Certifying the spin gap of a C₁₆H₁₂ hydrocarbon with one hexagon and two heptagons in the Hubbard model

The molecule is C₁₆H₁₂, with the SMILES C1=CC=C2C=C3C=CC=CC=C3C=C2C=C1. Its 16 carbons, numbered in that order, have one π orbital each, and the 18 bonds are 1–2–…–16, 1–16, 4–14 and 6–12. The Hamiltonian is H = −t Σ hᵢⱼ + U Σ nᵢ↑nᵢ↓, where hᵢⱼ = Σσ (c†ᵢσ cⱼσ + h.c.) hops along a bond. Here t = 1 and U = 1.5, so energies are in units of t.

For 16 π electrons in this finite lattice model, E(M) is the lowest energy with Sᶻ = M, that is, with total spin at least M. Is the ground state a singlet, and by what margin?

Bounds are rounded outwards (lower ones down, upper ones up). Gaps and percentages come from the rounded numbers.

The Hückel levels are −2.401, −2, −1.586, −1.508, −1.247 (twice), −0.680, 0, 0.445 (twice), 0.826, 1.133, 1.802 (twice), 1.854 and 2.362, so 16 free electrons close a shell below a gap of 0.445. The odd ring on atoms 6, 7, 8, 9, 10, 11 and 12 puts the graph outside Lieb's theorem.

Free electrons have −21.34 at M = 0 and −20.89 at M = 1. With the interaction, matrix-product states of bond dimension 200 give E(0) ≤ −15.895 and E(1) ≤ −15.636.

The trial states suggest Δ = E(1) − E(0) ≈ 0.259, but a positive lower bound on Δ needs a lower bound on E(1) above −15.895. We minimize ⟨H⟩ over moments for which ⟨A†B⟩ is a positive semidefinite matrix, and verify the dual solution in interval arithmetic. The sector enters as ⟨A†Z⟩ = 0 for Z = Σnᵢ − 16 and, for M = 1, the total Sᶻ − 1. Moments are averaged over the four permutations of the atoms that preserve H. Rung 0 draws A and B from 1, cᵢσ, nᵢ, nᵢ↑nᵢ↓, cᵢ↑cᵢ↓ and the spins Sᵢ, and each later rung adds a family, all together with adjoints, spin-rotated images and i ↔ j.

rung | added | moments | seconds | E(0) ≥ | E(1) ≥ | Δ ≥ | Δ ≤
0 | – | 251 and 450 | 0.7 | −21.250 | −20.890 | −4.995 | 5.614
1 | nᵢ↓cᵢ↑ on the 16 atoms | 348 and 644 | 0.9 | −16.592 | −16.255 | −0.360 | 0.956
2 | Sᶻᵢcⱼ↑ + S⁻ᵢcⱼ↓ on the 18 bonds | 761 and 1487 | 6.0 | −16.261 | −15.971 | −0.076 | 0.625
3 | Sᶻᵢcₖ↑ + S⁻ᵢcₖ↓ on the 24 pairs i, k two bonds apart | 1737 and 3562 | 46 | −16.115 | −15.875 | 0.020 | 0.479

Rung 3 is the first to prove Δ > 0, and the last bracket is 177% as wide as the expected gap. So the ground state is a singlet, and these bounds put every other spin at least 0.020 higher. The differences of each rung's two lower bounds, 0.337, 0.290 and 0.240 from rung 1 on, are only estimates. At rung 2, a rotation-invariant mixture with only ⟨S²⟩ ≥ 2 has 761 moments and gives E(1) ≥ −16.261, a loss of 0.290.

Some uncertified moments at rung 3, beside the symmetry-averaged trial states', are:

moment | M = 0, optimum | M = 0, trial | M = 1, optimum | M = 1, trial
⟨Sᶻ₁⟩ | 0.000 | 0.000 | 0.118 | 0.171
⟨Sᶻ₂⟩ | 0.000 | 0.000 | 0.016 | −0.036
⟨Sᶻ₃⟩ | 0.000 | 0.000 | 0.115 | 0.149
⟨Sᶻ₄⟩ | 0.000 | 0.000 | 0.027 | 0.018
⟨Sᶻ₅⟩ | 0.000 | 0.000 | 0.067 | 0.065
⟨h₁₂⟩ | 1.193 | 1.195 | 1.161 | 1.131
⟨h₂₃⟩ | 1.294 | 1.329 | 1.286 | 1.381
⟨h₃₄⟩ | 1.023 | 0.997 | 0.969 | 0.845
⟨h₄₅⟩ | 1.178 | 1.187 | 1.170 | 1.186
⟨h₄,₁₄⟩ | 0.907 | 0.943 | 0.922 | 1.051

For other values of U the first rungs give these lower bounds on Δ.

U | E(0) ≤ | E(1) ≤ | difference | rung 1 | rung 2
1 | −17.563 | −17.249 | 0.314 | −0.041 | 0.111
2 | −14.349 | −14.159 | 0.190 | −0.705 | −0.286
4 | −9.736 | −9.681 | 0.055 | −1.635 | −0.843
8 | −5.520 | −5.483 | 0.037 | −1.723 | −0.858
16 | −2.873 | −2.850 | 0.023 | −1.093 | −0.512